A sum of squares for three coupled anharmonic coordinates

(a) A particle in three dimensions has H = −∇² + V with V = x⁴ + x²y²/2 + y⁴/4 + 4y²z² + x² − xz/4 + y²/4 + z²/2 (ħ²/2m = 1). E₀ is its lowest energy. Enclose E₀ between a sum of squares and a Gaussian.
(b) As in (a), with V = x⁴ + x²y²/2 + y⁴/4 + 4y²z² + x² − xz/4 + y²/4 + 4z².
(c) As in (a), with V = x⁴ + x²y²/2 + y⁴/4 + 4y²z² + x² − xz/4 + y²/4 + 9z².

Bounds are rounded outwards (lower ones down, upper ones up). Gaps and percentages come from the rounded numbers as printed.

(a) For any real vector field W, H = ΣAᵢ†Aᵢ + U with Aᵢ = ∂ᵢ + Wᵢ and U = V + div W − |W|². So E₀ ≥ min U.

W = (2x/3, 2y/3, 2z/3) has div W = 2 and |W|² = 4x²/9 + 4y²/9 + 4z²/9, so
  U = x⁴ + x²y²/2 + y⁴/4 + 4y²z² + 5x²/9 − xz/4 − 7y²/36 + z²/18 + 2
    = (x² + y²/4 − 2/9)² + (3/16)(y² − 2/9)² + 4y²z² + (x − z/8)² + 23z²/576 + 629/324
and E₀ ≥ 629/324 > 1.94.

W = (4x/3, 5y/6, 2z/3) has div W = 17/6 and |W|² = 16x²/9 + 25y²/36 + 4z²/9, so
  U = x⁴ + x²y²/2 + y⁴/4 + 4y²z² − 7x²/9 − xz/4 − 4y²/9 + z²/18 + 17/6
    = (x² + y²/4 − 5/9)² + (3/16)(y² − 4/9)² + 4y²z² + (1/3)(x − 3z/8)² + 5z²/576 + 403/162
and E₀ ≥ 403/162 > 2.48.

Upper bound. Let ψ² be Gaussian with covariance C = [[α, 0, κ], [0, β, 0], [κ, 0, δ]] and mean 0, so that its kinetic energy is tr C⁻¹/4. Here ⟨V⟩ = 3α² + αβ/2 + 3β²/4 + 4βδ + α − κ/4 + β/4 + δ/2. With α = 1/3, β = 1/3, δ = 1/3 and κ = 0, E₀ ≤ (3/4 + 3/4 + 3/4) + (1/3 + 1/18 + 1/12 + 4/9 + 1/3 + 1/12 + 1/6) = 15/4 = 3.75.

So 2.48 ≤ E₀ ≤ 3.75, a gap of 35% of the zero-point energy. Numerically (uncertified) E₀ ≈ 3.648. On the same scale the lower bounds 1.94 and 2.48 miss it by 47% and 32%, and the upper by 2.8%.

(b) W = (x, y, z) has div W = 3 and |W|² = x² + y² + z², so
  U = x⁴ + x²y²/2 + y⁴/4 + 4y²z² − xz/4 − 3y²/4 + 3z² + 3
    = (x² + y²/4 − 1/2)² + (3/16)(y² − 4/3)² + 4y²z² + (x − z/8)² + 191z²/64 + 29/12
and E₀ ≥ 29/12 > 2.41.

W = (17x/12, 5y/6, 23z/12) has div W = 25/6 and |W|² = 289x²/144 + 25y²/36 + 529z²/144, so
  U = x⁴ + x²y²/2 + y⁴/4 + 4y²z² − 145x²/144 − xz/4 − 4y²/9 + 47z²/144 + 25/6
    = (x² + y²/4 − 77/144)² + (3/16)(y² − 17/36)² + 4y²z² + (1/16)(x − 2z)² + 11z²/144 + 19901/5184
and E₀ ≥ 19901/5184 > 3.83.

Upper bound. Here ⟨V⟩ = 3α² + αβ/2 + 3β²/4 + 4βδ + α − κ/4 + β/4 + 4δ. With α = 3/10, β = 2/5, δ = 1/5 and κ = 1/250, E₀ ≤ (3125/3749 + 5/8 + 9375/7498) + (27/100 + 3/50 + 3/25 + 8/25 + 3/10 − 1/1000 + 1/10 + 4/5) < 4.68.

So 3.83 ≤ E₀ ≤ 4.68, a gap of 18% of the zero-point energy. Numerically (uncertified) E₀ ≈ 4.635. On the same scale the lower bounds 2.41 and 3.83 miss it by 48% and 17%, and the upper by 0.97%.

(c) W = (x, y, z) has div W = 3 and |W|² = x² + y² + z², so
  U = x⁴ + x²y²/2 + y⁴/4 + 4y²z² − xz/4 − 3y²/4 + 8z² + 3
    = (x² + y²/4 − 1/2)² + (3/16)(y² − 4/3)² + 4y²z² + (x − z/8)² + 511z²/64 + 29/12
and E₀ ≥ 29/12 > 2.416.

W = (23x/16, 7y/8, 47z/16) has div W = 21/4 and |W|² = 529x²/256 + 49y²/64 + 2209z²/256, so
  U = x⁴ + x²y²/2 + y⁴/4 + 4y²z² − 273x²/256 − xz/4 − 33y²/64 + 95z²/256 + 21/4
    = (x² + 3y²/16 − 289/512)² + (55/256)(y² − 249/352)² + x²y²/8 + 4y²z² + (1/16)(x − 2z)² + 31z²/256 + 217345/45056
and E₀ ≥ 217345/45056 > 4.823.

Upper bound. Here ⟨V⟩ = 3α² + αβ/2 + 3β²/4 + 4βδ + α − κ/4 + β/4 + 9δ. With α = 3/10, β = 2/5, δ = 3/20 and κ = 0, E₀ ≤ (5/6 + 5/8 + 5/3) + (27/100 + 3/50 + 3/25 + 6/25 + 3/10 + 1/10 + 27/20) = 1113/200 = 5.565.

So 4.823 ≤ E₀ ≤ 5.565, a gap of 13% of the zero-point energy. Numerically (uncertified) E₀ ≈ 5.5384. On the same scale the lower bounds 2.416 and 4.823 miss it by 56% and 13%, and the upper by 0.48%.